Delsarte–Yudin and Cohn–Woo three-point bounds for 21 particles on the sphere S² with the Riesz repulsion 1/r⁵

N = 21 classical particles lie on the unit sphere in ℝ³, and r is the chord between two. The energy E sums 1/r⁵ over all 210 pairs, and E₀ is its minimum.

Bounds are rounded outwards (lower ones down, upper ones up). The percentages that pairs and triples leave or close come from the printed bounds.

With t = x·y = 1 − r²/2, a pair has f(t) = 1/(2 − 2t)^(5/2). The zonal polynomials of S² are P₁ = t, P₂ = (3t² − 1)/2, P₃ = (5t³ − 3t)/2, P₄ = (35t⁴ − 30t² + 3)/8, P₅ = (63t⁵ − 70t³ + 15t)/8, P₆ = (231t⁶ − 315t⁴ + 105t² − 5)/16, P₇ = (429t⁷ − 693t⁵ + 315t³ − 35t)/16, … By the addition theorem, each structure factor S_k = 1 + (2/21) Σ_pairs P_k(t) is a sum of squares. For h = Σ c_k P_k,
E = 220.5 c₀ − 10.5 h(1) + Σ_pairs (f − h) + 10.5 Σ_(k≥1) c_k S_k,
so E₀ ≥ 220.5 c₀ − 10.5 h(1) if h ≤ f and c₁, c₂, … ≥ 0.

Where should h touch f? The uniform moments are ⟨t^j⟩ = 0, 1/3, 0, 1/5, 0, 1/7, 0, 1/9, … If S₁ to S_m vanished, a particle's 20 partners would have Σ t^j = 21⟨t^j⟩ − 1 = −1, 6, −1, 16/5, −1, 2, −1, 4/3, … up to j = m. Rule m, the Gauss or Radau quadrature for these sums, puts w partners at each root t of a polynomial. As f's derivatives are nonnegative, its Hermite interpolant there is an h ≤ f. Each has c_k ≥ 0, and proves E₀ ≥ 10.5 Σ w f. The last column is the rule's own 1 + Σ w P_(m+1)(t), which no real configuration can make negative. All entries are calculated from the unrounded t and w.
m | polynomial | t (w) | f(t) | lower bound | S_(m+1)
1 | 20t + 1 | −1/20 (20) | 0.1565 | 32 | −8.9
2 | (t + 1)(19t − 5) | −1 (4.96), 5/19 (15.04) | 0.03125, 0.3793 | 61 | −9.2
3 | 17t² + 2t − 5 | −0.604 (9.84), 0.487 (10.16) | 0.05422, 0.9364 | 105.5 | −5.8
4 | (t + 1)(25t² − 6t − 5) | −1 (2.15), −0.343 (9.99), 0.583 (7.86) | 0.03125, 0.08457, 1.575 | 139.4 | −5.3
5 | 20t³ + 5t² − 10t − 1 | −0.798 (5.23), −0.097 (8.55), 0.645 (6.21) | 0.04078, 0.1402, 2.357 | 168.5 | −2.9
6 | (t + 1)(105t³ − 5t² − 45t + 1) | −1 (1.09), −0.642 (5.88), 0.022 (7.48), 0.668 (5.55) | 0.03125, 0.05113, 0.1870, 2.782 | 180.25 | −0.82
7 | 175t⁴ + 140t³ − 90t² − 60t + 3 | −0.938 (1.9), −0.580 (5.53), 0.047 (7.13), 0.671 (5.45) | 0.03382, 0.05631, 0.1994, 2.848 | 181.74 | 4.9
At m = 8, the rule has a root outside (−1, 1). Rule 7 has S₉ = 4.2, S₁₀ = −3.0, S₁₁ = 0.75, S₁₂ = 0.45, S₁₃ = 0.55. Imposing S_k ≥ 0 up to k = 24 gives 182.63.

For an explicit h of degree 7, round the nodes to −0.95, −0.95, −0.6, −0.6, 0.05, 0.05, 0.65, 0.65 (doubled where h is tangent). Calculated unrounded and shown to 4 decimals, f's divided differences are
order 0: 0.0333, 0.0333, 0.0546, 0.0546, 0.201, 0.201, 2.4392, 2.4392
order 1: 0.0427, 0.0609, 0.0853, 0.2252, 0.5288, 3.7305, 17.4232
order 2: 0.0519, 0.0698, 0.2152, 0.4672, 5.336, 22.8212
order 3: 0.0512, 0.1454, 0.3876, 3.8951, 29.1419
order 4: 0.0942, 0.2423, 2.806, 20.1974
order 5: 0.1481, 1.6023, 13.9132
order 6: 0.9089, 7.6943
order 7: 4.2409
h = 0.0333 + 0.0427(t + 0.95) + 0.0519(t + 0.95)² + 0.0512(t + 0.95)²(t + 0.6) + 0.0942(t + 0.95)²(t + 0.6)² + 0.1481(t + 0.95)²(t + 0.6)²(t − 0.05) + 0.9089(t + 0.95)²(t + 0.6)²(t − 0.05)² + 4.2409(t + 0.95)²(t + 0.6)²(t − 0.05)²(t − 0.65)
= 0.1751 + 0.5027t + 0.3397t² − 1.1138t³ + 0.5928t⁴ + 8.3243t⁵ + 10.8749t⁶ + 4.2409t⁷
= 1.9605 + 4.8156 P₁ + 5.7438 P₂ + 5.0533 P₃ + 3.5251 P₄ + 1.927 P₅ + 0.7532 P₆ + 0.1582 P₇.
Here f − h = (t + 0.95)²(t + 0.6)²(t − 0.05)²(t − 0.65)² f⁽⁸⁾(ξ)/40320 ≥ 0, h(1) = 23.937 and E₀ ≥ 180.9.

Could real particles follow rule 7? Call its shells A, B, C, D. The polynomials ℓ_a = Σ ℓ_ak P_k that are 1 on shell a and 0 on the others are 0.0488 − 0.3794 P₁ + 0.1621 P₂ − 0.7063 P₃, 0.3664 − 0.149 P₁ + 0.5222 P₂ + 1.4257 P₃, 0.2149 − 0.3255 P₁ − 1.4649 P₂ − 1.0378 P₃, 0.37 + 0.8539 P₁ + 0.7806 P₂ + 0.3184 P₃. Sums of their products would be uniform averages, so a pair in shell c, at t, would carry 21 Σ ℓ_ak ℓ_bk P_k(t)/n_k − ℓ_a(1)δ_bc − ℓ_b(1)δ_ac triangles with the other sides a and b, where n_k = 1, 3, 5, 7 counts harmonics. The table uses the unrounded t and ℓ, and takes each triangle on one of its sides.
ab on c | Gram determinant | count
AA on A | −3.287 | −0.035
AB on A | −2.116 | 0.109
AC on A | −0.678 | −0.235
AD on A | −0.029 | 1.06
BB on A | −1.184 | −0.383
BC on A | −0.167 | 1.611
BD on A | 0.064 | 4.192
CC on A | 0.112 | 5.54
CD on A | −0.391 | 0.21
DD on A | −1.625 | −0.016
BB on B | −0.401 | 0.733
BC on B | 0.356 | 2.358
BD on B | 0.328 | 1.569
CC on B | 0.656 | 1.819
CD on B | 0.174 | 2.396
DD on B | −0.76 | 0.041
CC on C | 0.994 | 1.528
CD on C | 0.548 | 1.71
DD on C | 0.139 | 1.821
DD on D | 0.253 | 2.027
The count is negative for AA on A, AC on A, BB on A and DD on A. The count is positive, although a negative determinant forbids the triangle, for AB on A, AD on A, BC on A, CD on A, BB on B and DD on B.

For three distinct particles x, y, z let u = x·y, v = x·z, p = y·z − uv and q = (1 − u²)(1 − v²). The zonal polynomials of the azimuths about x become Q₀ = 1, Q₁ = p, Q₂ = 2p² − q, Q₃ = 4p³ − 3pq, Q₄ = 8p⁴ − 8p²q + q², Q₅ = 16p⁵ − 20p³q + 5pq², … Averaged over triples, M_k[i, j] = 19⟨u^i v^j Q_k⟩ + ⟨u^(i+j) (1 − u²)^k⟩ is positive semidefinite, by the same addition theorem, and the Gram determinant requires q ≥ p². A semidefinite program adds this up to total degree D, and interval arithmetic verifies its bound.
D | moments | nearest shells t (w) with w > 0.06, uncertified | lower bound | seconds
14 | 146 | …, −0.3 (0.3), −0.06 (4), 0.14 (3.5), 0.64 (0.8), 0.68 (4.6) | 183.14 | 3.7
16 | 203 | …, −0.09 (3.3), 0.12 (4), 0.39 (0.4), 0.66 (2.5), 0.69 (2.7) | 184.99 | 12

The best of 1000 numerical descents has, numerically, the point group C2v, 9 kinds of site and the Delaunay coordinations 4 (×1), 5 (×10), 6 (×10), with t from −0.997 to 0.715. Its verified energy gives 184.99 ≤ E₀ ≤ 188.96. Pairs alone leave 3.3% of the upper bound. Triples close 8.1% of that at D = 14 and 37.3% at D = 16, leaving 2.1%.

At D = 16 the gain over pairs (uncertified) falls to 91% without M₀, 24% without M₁, 57% without M₂, 57% without M₃, 73% without M₄ and 73% without M₅. It stays above 95% without q ≥ p². These tests don't cover the other constraints. S₁ to S₁₀ are 0, 0.00092, 0.00049, 0.0012, 0.00063, 0.020, 0.30, 5.1, 1.7, 0.17 in the relaxed optimum (where 0 means under 10⁻⁴) and 4.9×10⁻⁵, 7.6×10⁻⁵, 0.00045, 0.010, 0.024, 0.0096, 0.55, 4.9, 0.81, 0.85 in the trial. On the trial, the certificate's slack comes from penalized triangles (75%), M₄ (7%) and smaller terms (18%). No pair's slack can exceed the gap, so interval bounds on it show that a ground state has every r ≥ 0.51.